Temple's bound for LiHe₂H⁷⁺ as an uneven chain

Nuclei 1–4, of charges 3, 2, 1, 2, are fixed on the z axis at 0, 0.75, 1.25 and 2. An electron in ℝ³, at distances r₁, …, r₄ from them, has H = −½Δ − 3/r₁ − 2/r₂ − 1/r₃ − 2/r₄ in atomic units. We enclose its ground energy E from a trial function's mean ⟨H⟩ and variance σ².

Bounds are rounded outwards (lower ones down, upper ones up), and gaps come from the printed numbers. Each basis's ⟨H⟩ and Eckart's numerator are rounded up, and ρ and Eckart's denominator down.

The point group is C∞v, and no two sites are equivalent. The distances, which the sums use unrounded, are
site | to 1 | to 2 | to 3 | to 4 | others' charge/distance, summed | ⟨H⟩ in its 1s orbital
1 | 0 | 0.75 | 1.25 | 2 | 4.47 | −8.87
2 | 0.75 | 0 | 0.5 | 1.25 | 7.60 | −8.52
3 | 1.25 | 0.5 | 0 | 0.75 | 9.07 | −5.87
4 | 2 | 1.25 | 0.75 | 0 | 4.43 | −6.23

The ground state has no node, so the group leaves it unchanged, and all trial functions below are invariant too. If ρ is at most the next level of that symmetry, then ⟨(H−E)(H−ρ)⟩ ≥ 0, so E ≥ ⟨H⟩ − σ²/(ρ − ⟨H⟩) once ⟨H⟩ < ρ. Birman–Schwinger with N Sturmian shells on each of the 4 sites and a bounded tail certifies these floors under the first three such levels:
N | lowest | second | third | time
2 | −11.6 | −9.16 | −8.15 | 20 ms
4 | −10.1 | −7.83 | −6.07 | 20 ms
6 | −9.80 | −7.58 | −5.73 | 30 ms
8 | −9.74 | −7.51 | −5.64 | 40 ms
12 | −9.71 | −7.47 | −5.60 | 0.1 s
20 | −9.690 | −7.453 | −5.577 | 1.8 s
So take ρ = −7.46.

As a first trial function u, add up
e^(−r₁²) + 10e^(−8r₁²);
5e^(−r₂²) + 7e^(−8r₂²);
−2e^(−r₃²) + 2e^(−8r₃²);
e^(−8r₄²).
With T = −½Δ and V = T − H, normalized u has ⟨T⟩ = 3.52, ⟨V⟩ = 12.82, ‖Tu‖² = 43.0, 2⟨Tu,Vu⟩ = 147.7 and ⟨V²⟩ = 212.1. So ⟨H⟩ is in [−9.30, −9.29] and σ² = ‖Hu‖² − ⟨H⟩² ≈ 43.0 − 147.7 + 212.1 − 86.5, from unrounded integrals, is at most 21.0, which gives E ≥ −9.30 − 21.0/1.83 ≥ −20.8.

Now give each site Gaussians with exponents 0.2×2.5ʲ, j = 0–31 for s, 1–10 for p, 1–6 for d and 2–4 for f, and keep their combinations of that symmetry; the interval integrals take 6.0 s. Temple uses the Ritz vector, and Lehmann's bound is Temple's maximized over the basis, which grows in j or in angular momentum, whichever gives the smaller σ². The split is the percentage of σ² within 0.04 of a site, from 0.04 to 0.4, and beyond 0.4 (uncertified).
basis | size | ⟨H⟩ | σ² ≤ | split | Temple | Lehmann | its gap/(−E)
s, j≤3 | 16 | −9.316 | 17.4 | 37/53/10 | −18.70 | −16.02 | 69%
s, j≤6 | 28 | −9.638 | 12.0 | 83/15/2 | −15.15 | −12.59 | 30%
s, j≤10 | 44 | −9.647 | 2.84 | 79/14/7 | −10.95 | −10.44 | 8.2%
s, j≤15 | 64 | −9.647 | 0.826 | 29/46/25 | −10.03 | −9.94 | 3.0%
sp, j≤15 | 104 | −9.6838 | 0.277 | 86/10/4 | −9.809 | −9.768 | 0.87%
sp, j≤20 | 124 | −9.6838 | 0.0637 | 40/45/15 | −9.713 | −9.709 | 0.26%
spd, j≤20 | 148 | −9.68450 | 0.0249 | 96/3/1 | −9.6957 | −9.6937 | 0.095%
spd, j≤25 | 168 | −9.68450 | 0.00365 | 72/19/9 | −9.6862 | −9.6860 | 0.015%
spd, j≤31 | 192 | −9.684505 | 0.00137 | 26/49/25 | −9.68513 | −9.68494 | 0.0045%
spdf, j≤31 | 204 | −9.684510 | 0.000661 | 33/39/28 | −9.68481 | −9.68475 | 0.0025%
In the last row Temple's bound is 0.000661/2.22 ≈ 0.00030 under ⟨H⟩, and beats the Sturmian floor −9.690.

Raising the top exponent from 1.8×10⁷ to 1.8×10⁹ divides σ² by 6.8 and lifts Temple's bound by 0.0095, while the unrounded ⟨H⟩ moves by less than 10⁻⁹. A missing cusp costs variance in proportion to (charge × ψ)² at the site. The best ψ has |ψ| = 2.3 at {1}, |ψ| = 1.6 at {2}, |ψ| = 0.62 at {3} and |ψ| = 0.16 at {4}, which, counting every site, predicts shares of 82%, 17%, 1% and <1% (rounded to total 100%); within 0.04 of the sites, the row spd, j≤20 has 81%, 18%, 1% and <1%. In the row s, j≤6, Lehmann's vector cuts Temple's error, measured from −9.684510, 1.9-fold although only 70% of it is the wanted state; 29% is the last row's second Ritz state, at −7.45.

Leaving out some of the 204 functions moves the two unrounded bounds as follows:
left out | ⟨H⟩ rises by | Lehmann falls by
j>10 | 4.4×10⁻⁵ | 0.56
exponents up to 0.5 | 4.0×10⁻⁵ | 0.00020
p | 0.0014 | 0.037
d | 9.0×10⁻⁵ | 0.0030
f | 5.7×10⁻⁶ | 0.00019
those on {1} | 0.21 | 0.090
those on {2} | 0.039 | 0.11
those on {3} | 0.0015 | 0.0043
those on {4} | 0.00061 | 0.00058

With ρ = −9.16 from N = 2, Temple's last gap would be 0.0013 in place of 0.00030. Lehmann's method with two levels under ρ = −5.58 gives E ≥ −9.68464. Its floor for the second level of this symmetry, with the second Ritz value, puts that level in [−7.44727, −7.44709], which is [2.23724, 2.23755] above E. By Eckart's inequality, at most (⟨H⟩ − E)/(ρ − E) ≤ 0.00013/2.22 ≤ 5.9×10⁻⁵ of the last Ritz vector's squared norm lies outside the true state. Altogether −9.68464 ≤ E ≤ −9.68451.